Vibrational levels v = 0 to 5 of ⁷¹Ga⁷⁸Se

The ²Σ⁺ state of ⁷¹Ga⁷⁸Se, not rotating and with electron spin ignored, is modelled in cm⁻¹ on the whole line by

H = −1.162 d²/dx² + V, V = 24100y² + 200y³ − 3600y⁴ − 4700y⁵ + 13000y⁶, y = 1 − e⁻ˣ < 1.

Here x = 1.6(r − 2.208) for a bond length r in Å, and the reduced mass 37.128 u gives the kinetic coefficient K = 1.162. V was fitted to CCSD(T)/def2-TZVPP energies from 2.03 to 2.52 Å (rms error 0.6 cm⁻¹ about its unrounded minimum) and made to keep a single well outside that range; the rounded numbers define H.

Enclose the eigenvalues E₀ < … < E₅. Could a single Morse curve have these 6 levels? All claims are about this model, not about experiment.

Bounds, including derived ones and any figure marked "at least", are rounded outwards (lower ones down, upper ones up). Unless stated otherwise, widths and differences come from the printed numbers.

A lower bound on E₅ from a trial function needs one on E₆ first. The Morse curve M = 23600(y − 0.0009)² − 1 lies under V, since V − M ≈ 0.9809 + 42.48y + 500y² + 200y³ − 3600y⁴ − 4700y⁵ + 13000y⁶ is never negative for y ≤ 1 (Sturm's theorem). Its levels, 330.901(v + ½) − 1.162(v + ½)² − 1, are lower bounds by the min–max principle: E₀ ≥ 164.1, E₁ ≥ 492.7, E₂ ≥ 818.9, E₃ ≥ 1142.9, E₄ ≥ 1464.5, E₅ ≥ 1783.8 and E₆ ≥ 2100.7.

As trial functions take φ_v = exp(−(142.93 − v)x − 143.44e⁻ˣ) L_v^(285.86 − 2v)(286.88e⁻ˣ), with L a Laguerre polynomial. They are the eigenfunctions of a Morse curve close to 23908(y − 6.97×10⁻⁵)², and their mean energies ε and variances σ² are rational. Kato's inequalities, ε − σ²/(β − ε) ≤ E_v ≤ ε + σ²/(ε − α) for E_(v−1) ≤ α < ε < β ≤ E_(v+1), pass each level's best bound so far to its neighbour. Going down, the first step is 1799.40899 − 4.3548/(2100.7 − 1799.40899) for E₅. Going up from E₀ ≤ 166.9365, the first step is 498.84994 + 0.9647/331.91344 for E₁.

v | ε | σ² | lower | upper
0 | 166.93642 | 0.4854 | 166.9349 | 166.9365
1 | 498.84994 | 0.9647 | 498.8470 | 498.8529
2 | 828.01047 | 1.537 | 828.0057 | 828.0152
3 | 1154.46194 | 1.670 | 1154.4567 | 1154.4671
4 | 1478.24739 | 2.023 | 1478.2410 | 1478.2537
5 | 1799.40899 | 4.3548 | 1799.3945 | 1799.4226

Lehmann's method uses all functions at once: if (H − λ)(H − 2100.7) is negative on a j-dimensional space, at least j levels lie between λ and 2100.7, and as at most 6 lie below that, E_(6−j) > λ. Take exp(−(137.93 + k)x − 143.44e⁻ˣ) for k = 0, …, N − 1, which span φ₀ to φ₅ at N = 6. With Ritz values from above, the widths, in parts per million of the fundamental (331.9 cm⁻¹), are as follows. The first row is the table above, and the others are taken before rounding. Only the first row's time includes optimizing the exponents.

functions | E₀ | E₁ | E₂ | E₃ | E₄ | E₅ | time
one each | 4.8 | 18 | 29 | 31 | 38 | 85 | 800 ms
N = 6 | <0.001 | 0.026 | 0.38 | 2.5 | 7.6 | 40 | 6 ms
N = 10 | <0.001 | <0.001 | <0.001 | 0.0039 | 0.24 | 8.5 | 10 ms
N = 14 | <0.001 | <0.001 | <0.001 | <0.001 | <0.001 | <0.001 | 10 ms

For v = 3, ε is provably below E_v (by 0.00044), so the mean alone would have been a false upper bound. The best of these enclosures for ⁷¹Ga⁷⁸Se, rounded outwards, are:

v | E_v | E_v − 2E_(v−1) + E_(v−2)
0 | [166.93554, 166.93555] | –
1 | [498.84864, 498.84865] | –
2 | [828.01020, 828.01021] | [−2.75156, −2.75152]
3 | [1154.46238, 1154.46239] | [−2.70940, −2.70936]
4 | [1478.24656, 1478.24657] | [−2.66802, −2.66798]
5 | [1799.40331, 1799.40332] | [−2.62745, −2.62741]

A Morse spectrum has equal second differences, so these levels are not one. Extrapolating it from the lowest three gives 10E₂ − 15E₁ + 6E₀ for v = 5. That lies in [1798.98549, 1798.98580], and is too low by at least 0.41 cm⁻¹.

Gaps and ratios use the printed bounds unless stated. Intermediate decimals and uncertified values are each rounded from full precision.